The three lowest ³Pᵉ levels of He, with the repulsion screened at κ = 0.15

Two electrons move in continuous space around a fixed nucleus of charge 2. In atomic units,
H = p₁²/2 + p₂²/2 − 2/r₁ − 2/r₂ + exp(−0.15r₁₂)/r₁₂.
The ³Pᵉ sector has L = 1, even parity and antisymmetry in the positions of 1 and 2. It has no s orbitals, so its continuum starts at E∞ = −0.5, the 2p energy of He⁺. Enclose its lowest levels E₁ ≤ E₂ ≤ E₃, relative to the binding energies Bₖ = E∞ − Eₖ, taking the bound on E₄ from a homotopy.

Bounds and the final ranges are rounded outwards (lower ends down, upper ends up), but Ritz values along the path to the nearest. Gaps, shortfalls and margins come from the printed numbers, unless stated otherwise.

The start. Dropping exp(−0.15r₁₂)/r₁₂ leaves the hydrogenic H(0), whose lowest ³Pᵉ levels are at least −1.00000 (2p²), −0.72223 (2p3p), −0.62500 (2p4p), −0.58000 (2p5p), −0.55556 (2p6p), −0.54082 (2p7p), −0.53125 (2p8p), −0.52470 (2p9p), −0.52000 (2p10p) and −0.51653 (2p11p).

The homotopy. H(t) = H(0) + t × exp(−0.15r₁₂)/r₁₂ increases with t, so a lower bound on a level holds for all later t. Each step picks a t at which level j is still under the known bound ρ on level j + 1, and bounds level j by Temple's inequality, Eⱼ ≥ ⟨H⟩ − σ²/(ρ − ⟨H⟩), for a function of 113 terms with variance σ². It starts from H(0)'s level 6, and rounds each bound down:
t | known | ⟨H(t)⟩ | σ² | new
1 | E₆ ≥ −0.54082 | −0.546691 | 8.52e-8 | E₅ ≥ −0.54671
1 | E₅ ≥ −0.54671 | −0.563380 | 1.74e-5 | E₄ ≥ −0.56443
So the index falls from 6 to 4, and that level's Ritz value at t = 1 is −0.56442.

The lowest Ritz values along the path, in the homotopy's space of 113 terms:
t | E₁ | E₂ | E₃ | E₄ | E₅
0 | −1.00000 | −0.72222 | −0.62500 | −0.58000 | −0.55556
0.25 | −0.94916 | −0.69963 | −0.61589 | −0.57565 | −0.55317
0.5 | −0.90232 | −0.67997 | −0.60770 | −0.57163 | −0.55090
0.75 | −0.85930 | −0.66306 | −0.60037 | −0.56788 | −0.54874
1 | −0.81995 | −0.64867 | −0.59384 | −0.56442 | −0.54669

Temple and Lehmann. Take the bound on E₄ as ρ = −0.56443. No level lies between E₃ and ρ, so (H − E₃)(H + 0.56443) ≥ 0. Any ψ with ⟨H⟩ < −0.56443 and variance σ² then gives E₃ ≥ ⟨H⟩ − σ²/(−0.56443 − ⟨H⟩). Temple's bound uses the third Rayleigh–Ritz function, and Lehmann's the function that maximizes the right-hand side, among
ψ = AP(Ω) exp(−r₁ − 0.55r₂) + AP(Ω − 2) exp(−1.5r₁ − 1.5r₂) − (1 ↔ 2),
where wⱼ = xⱼ + iyⱼ, A = w₁z₂ − z₁w₂, and each P(n) is any polynomial of degree n in r₁, r₂, r₁₂ (absent for n < 0). The table gives the Ritz upper bound, that function's variance, the two lower bounds, and the gap from Lehmann to Ritz.
Ω | terms | Ritz | σ² | Temple | Lehmann | gap/B₃ | seconds
1 | 4 | −0.318 | 0.117 | – | – | – | 0.01
2 | 11 | −0.552 | 0.0229 | – | – | – | 0.03
3 | 23 | −0.590 | 0.00212 | −0.673 | −0.604 | 0.15 | 0.06
4 | 42 | −0.59359 | 2.36e-4 | −0.6017 | −0.59411 | 0.0055 | 0.1
5 | 69 | −0.593825 | 1.40e-5 | −0.59431 | −0.593847 | 2.3e-4 | 0.3
6 | 106 | −0.59383596 | 5.42e-7 | −0.593855 | −0.59383676 | 8.5e-6 | 0.6
7 | 154 | −0.593836253 | 1.83e-8 | −0.59383688 | −0.593836342 | 9.5e-7 | 1
Up to Ω = 2 the Ritz value exceeds −0.56443, so no lower bound is given. At Ω = 3, by the unrounded values, Lehmann gives up about 0.0020 in ⟨H⟩ to cut σ² from 0.00212 to 3.66e-4. Interval arithmetic certifies −0.593836342 ≤ E₃ ≤ −0.593836253, and the upper bound gives the scale B₃ ≈ 0.09384.

A certificate of 10 terms:
ψ = (1 − 0.5907r₂ + 0.1041r₁₂ + 0.1516r₂² − 0.03948r₂r₁₂ − 0.02244r₂³ + 0.002856r₂²r₁₂ + 0.001246r₂⁴) A exp(−r₁ − 0.55r₂) + (−0.4272 − 0.4035r₂) A exp(−1.5r₁ − 1.5r₂) − (1 ↔ 2)
has ⟨H⟩ ≈ −0.59299 and σ² ≈ 9.39e-5. Subtracting 9.39e-5/0.02856 gives E₃ ≥ −0.5963, which is 0.026 B₃ short of the upper bound. Refitting without each term in turn, with unrounded coefficients, multiplies the shortfall by 3.6, 3.0, 7.4, 3.1, 5.7, 5.2, 3.7, 11, 1.6, 1.2.

What mattered for E₃. With the space at Ω = 6 restricted in one way at a time, the unrounded bounds lie this far from the unrounded Ritz value at Ω = 7, in units of B₃:
restriction | terms | Ritz above | Lehmann below
full space | 106 | 3.1e-6 | 5.3e-6
without exp(−1.5r₁ − 1.5r₂) | 84 | 2.0e-5 | 2.6e-4
no r₁₂ in P | 37 | 0.0063 | 0.032
even powers of r₁₂ in P | 64 | 1.6e-4 | 0.018
P linear in r₁₂ | 64 | 3.5e-5 | 0.0024
P quadratic in r₁₂ | 83 | 3.3e-6 | 5.0e-5

Level 2. The lower bound on E₃, rounded down, now serves as ρ = −0.5939, with
ψ = AP(Ω) exp(−r₁ − 0.73r₂) + AP(Ω − 2) exp(−1.5r₁ − 1.5r₂) − (1 ↔ 2).
Ω | terms | Ritz | σ² | Temple | Lehmann | gap/B₂ | seconds
1 | 4 | −0.59 | 0.0263 | – | – | – | 0.02
2 | 11 | −0.644 | 0.00320 | −0.708 | −0.660 | 0.11 | 0.03
3 | 23 | −0.64830 | 3.63e-4 | −0.6550 | −0.64907 | 0.0052 | 0.06
4 | 42 | −0.648651 | 2.26e-5 | −0.64907 | −0.648689 | 2.6e-4 | 0.1
5 | 69 | −0.6486660 | 8.83e-7 | −0.648683 | −0.6486682 | 1.5e-5 | 0.3
6 | 106 | −0.648666442 | 3.72e-8 | −0.64866713 | −0.64866663 | 1.3e-6 | 0.5
Up to Ω = 1 the Ritz value exceeds −0.5939, so no lower bound is given. At Ω = 2, by the unrounded values, Lehmann gives up about 0.0027 in ⟨H⟩ to cut σ² from 0.00320 to 8.54e-4. So −0.64866663 ≤ E₂ ≤ −0.648666442, and the upper bound gives the scale B₂ ≈ 0.1487.

A certificate of 9 terms:
ψ = (r₂ + 0.99r₁₂ − 0.15r₂² − 0.043r₁r₂ − 0.26r₂r₁₂ − 0.0055r₂⁴) A exp(−r₁ − 0.73r₂) + (2.8 + 4.7r₂ − 0.23r₁₂²) A exp(−1.5r₁ − 1.5r₂) − (1 ↔ 2)
has ⟨H⟩ ≈ −0.64778 and σ² ≈ 1.53e-4. Subtracting 1.53e-4/0.05388 gives E₂ ≥ −0.6507, which is 0.014 B₂ short of the upper bound. Refitted without each term in turn, the shortfall grows by factors of 3.4, 8.2, 1.6, 1.8, 6.4, 9.4, 3.0, 4.2, 1.4.

Where the slack in E₂ is. By quadrature, each range of the larger distance holds these shares of the Ritz function's probability and variance:
max(r₁, r₂) | probability at Ω = 5 | σ² at Ω = 2 | σ² at Ω = 5
below 1 | < 0.1% | 14.9% | 25.2%
1 to 3 | 8.2% | 49.8% | 37.8%
3 to 9 | 46.3% | 25.9% | 22.8%
9 to 20 | 45.4% | 9.4% | 11.7%
above 20 | 0.1% | < 0.1% | 2.5%

Level 1. The lower bound on E₂, rounded down, now serves as ρ = −0.649, with
ψ = AP(Ω) exp(−r₁ − r₂) + AP(Ω − 2) exp(−2.2r₁ − 2.2r₂) − (1 ↔ 2).
Ω | terms | Ritz | σ² | Temple | Lehmann | gap/B₁ | seconds
0 | 1 | −0.78 | 0.0228 | −0.96 | −0.96 | 0.56 | 0.01
1 | 3 | −0.8171 | 0.00253 | −0.833 | −0.8254 | 0.026 | 0.01
2 | 8 | −0.81984 | 1.76e-4 | −0.8209 | −0.82028 | 0.0014 | 0.03
3 | 16 | −0.819940 | 1.84e-5 | −0.82005 | −0.819984 | 1.4e-4 | 0.06
5 | 47 | −0.81994783 | 3.34e-7 | −0.8199498 | −0.81994882 | 3.1e-6 | 0.2
7 | 104 | −0.8199478698 | 3.14e-9 | −0.819947889 | −0.819947881 | 3.5e-8 | 0.5
So −0.819947881 ≤ E₁ ≤ −0.8199478698, and the upper bound gives the scale B₁ ≈ 0.3199.

A certificate of 8 terms:
ψ = (1 + 0.24r₁₂ + 0.065r₂² − 0.029r₁r₂ − 0.011r₁₂² + 0.0083r₂³ + 0.0096r₁r₂r₁₂ − 0.0021r₁r₂³) A exp(−r₁ − r₂) − (1 ↔ 2)
has ⟨H⟩ ≈ −0.819835 and σ² ≈ 7.18e-5. Subtracting 7.18e-5/0.170835 gives E₁ ≥ −0.82026, which is 9.8e-4 B₁ short of the upper bound. Refitted without each term in turn, the shortfall grows by factors of 100, 32, 2.6, 2.4, 2.5, 1.5, 4.4, 2.9.

Uncertified moments of three trial functions for E₁, where a cusp is the mean logarithmic slope of ψ/A at contact:
function | Ritz, Ω = 2 | Lehmann, Ω = 2 | Ritz, Ω = 7
⟨r₁⟩ = ⟨r₂⟩ | 2.983 | 2.940 | 2.994
⟨r₁₂⟩ | 4.482 | 4.408 | 4.502
⟨1/r₁₂⟩ | 0.2610 | 0.2649 | 0.2603
cusp in r₁ (Kato's value: −1) | −1.020 | −1.011 | −1.000
cusp in r₁₂ (Kato's value: 0.25) | 0.209 | 0.230 | 0.250

What the starting level buys:
start at t = 0 | steps in t | E₄ ≥ | margin over E₃'s upper bound, in B₃
E₄ ≥ −0.58 | none | −0.58 | 0.15
E₅ ≥ −0.55556 | 1 | −0.56444 | 0.31
E₆ ≥ −0.54082 | 1, 1 | −0.56443 | 0.31
E₇ ≥ −0.53125 | 1, 1, 1 | −0.56443 | 0.31
E₈ ≥ −0.5247 | 1, 1, 1, 1 | −0.56443 | 0.31
E₉ ≥ −0.52 | 1, 1, 1, 1, 1 | −0.56443 | 0.31
E₁₀ ≥ −0.51653 | 1, 1, 1, 1, 1, 1 | −0.56443 | 0.31

What follows. One unit of energy is about 27.211 eV, and the approximate values come from the lower ends. The last 2 columns show how far each lower bound falls short of the best upper one, divided by that level's scale.
k | Bₖ | ≈ Bₖ in eV | H(0) | Lehmann
1 | 0.3199478698 to 0.3199478810 | 8.71 | 0.56 | 3.5e-8
2 | 0.148666442 to 0.148666630 | 4.05 | 0.49 | 1.3e-6
3 | 0.093836253 to 0.093836342 | 2.55 | 0.33 | 9.5e-7
The fourth ³Pᵉ level is bound by at most 0.065.